The kinetic energy of H₃PS from density matrices under an energy cap

H₃PS has P–S in that order along the threefold axis z, and one H in the yz plane. It has P–H = 1.43 Å, P–S = 1.95 Å and ∠HPS = 119°. Ĥ is the Coulomb Hamiltonian of 10 electrons (24 more are frozen) in 8 orbitals: 3e⁴ 9a₁² 4e⁴ of Hartree–Fock (RHF) in cc-pVDZ, and the lowest 3 of the 4 virtual combinations closest to the STO-3G space. Its rounded integrals define a finite-basis problem, not the continuum one. Energies are in mEh, with totals counted from E(RHF) = −740.005 Eh. The Fock levels are 3e −587 (52% on H), 9a₁ −496 (61% on S), 4e −345 (90% on S), 10a₁ 306 (42% on S) and 5e 367 (55% on P). Percentages are uncertified weights of orbitals on sets of like atoms and, below, of vectors in excitations i → a of the RHF determinant (only the largest are listed).

ψ is the lowest of 606 ¹A′ states (in Cs), and A is the kinetic energy, ½Σp² over the 10 active electrons (in Eh). Operators are projected on these states. Enclose ⟨A⟩ in ψ by semidefinite programs over the 583 elements of the one- and two-electron density matrices, given the electron number N, the spin S and an upper bound U on the energy. Bounds are rounded outwards. Widths are taken from the printed bounds; other table entries, intermediate steps and diagnostics use unrounded values.

The one-electron matrix of A has the rounded eigenvalues 0.77 (×2), 1.53 (×2), 1.93, 2.83 (×2), 3.22. Filling the unrounded ones from either end with 5 pairs gives A₋ = 13 ≤ A ≤ A₊ = 24.7. Shell by shell, RHF gives 4×1.070 (3e) + 2×1.937 (9a₁) + 4×1.538 (4e) ≈ 14.31. Every state has ⟨O†O⟩ ≥ 0 for O ~ aa (D), a†a† (Q) and a†a (G), and ⟨O†O + OO†⟩ ≥ 0 for aaa (T1) and a†aa (T2). For O ~ a†a that keep its spin and spatial symmetry, the eigenstate ψ also obeys 13 Brillouin equations ⟨[Ĥ, O]⟩ = 0 (B) and, being the lowest, stability, ⟨[O†, [Ĥ, O]]⟩ ≥ 0 (St). So ⟨A⟩ lies between the extremes of A over all density matrices that pass these tests and have ⟨Ĥ⟩ ≤ U; no gap is needed. With U = −30.21, from full CI, verified dual solutions give these intervals, whose widths are in units of 0.0544, the distance from RHF's 14.3100 to the uncertified true 14.3644:
conditions | largest block | seconds | energy ≥ | ⟨A⟩ | width
D and occupations ≤ 2 | 21 | 0.49 | −3134 | [13.0, 24.6] | 210
DQ | 21 | 0.72 | −92 | [13.6, 15.4] | 33
DQG | 34 | 2.2 | −37.1 | [14.11, 14.69] | 11
DQG + B | 34 | 2.4 | −37.1 | [14.31, 14.51] | 3.7
DQG + T1 + T2 | 260 | 99 | −30.33 | [14.328, 14.403] | 1.4
DQG + T1 + T2 + B | 260 | 100 | −30.33 | [14.355, 14.376] | 0.39

B removes 66% of the DQG width. It cannot raise the energy bound, since the relaxed set is closed under orbital rotations. T1 and T2 take the distance from that bound to U from 6.89 to 0.12, for which a square-root law predicts a width of 0.58×√(0.12/6.89) ≈ 0.077; it is 0.075. Keeping occupations between 0 and 2, DQG + B gives [14.31, 14.52] without D, [14.30, 14.61] without Q and [14.19, 15.04] without G.

On states of this N and S, with the squares O†O sorted by O's spin, the DQG certificates read, with rounded multipliers, A − 14.11 ⪰ 0.0191(U − Ĥ) + squares, whose mean in ψ includes 33% from singlet G, 32% from triplet G and 17% from triplet Q; and 14.69 − A ⪰ 0.0223(U − Ĥ) + squares, whose mean in ψ includes 35% from triplet G, 32% from singlet G and 15% from singlet Q. DQG's extreme one-electron density matrices (uncertified) differ most in:
element | of A | at the minimum | in ψ | at the maximum
3e–5e | 0.61 | −0.058 | 0.007 | 0.075
4e–5e | 0.4 | −0.080 | −0.018 | 0.043
10a₁ | 3.21 | 0.018 | 0.016 | 0.030
3e (one orbital) | 1.07 | 1.987 | 1.988 | 1.977
The minimum has |⟨[Ĥ, O]⟩| = 120 for the rotation of 3e into 5e, and a violated doublet T2 condition, led by a†(3e) a(3e) a(5e). The maximum has |⟨[Ĥ, O]⟩| = 120 for the rotation of 3e into 5e, and a violated doublet T2 condition, led by a†(5e) a(10a₁) a(3e).

Looser caps give these intervals, beside the extremes over genuine states under the same cap:
cap U | all ¹A′ states (uncertified) | DQG | DQG + B | DQG + B + St
none | – | [13.0, 24.7] | [14.2, 24.2] | [14.2, 20.8]
0 (RHF) | [13.8, 15.0] | [13.7, 15.2] | [14.27, 14.72] | [14.28, 14.72]
−29.3 (CISD) | [14.26, 14.47] | [14.10, 14.71] | [14.31, 14.51] | [14.31, 14.51]
−30.21 (full CI) | [14.355, 14.374] | [14.11, 14.69] | [14.31, 14.51] | [14.31, 14.51]

Under the RHF cap, DQG + B gives a narrower interval than perfect knowledge of which density matrices belong to states would. With no cap, B and St leave 56% of DQG's interval, and B alone 85%. The RHF value, 14.30999, is first excluded by DQG + B, and DQG + T1 + T2 + B proves that correlation in this space raises ⟨A⟩ by 0.045 to 0.067 Eh.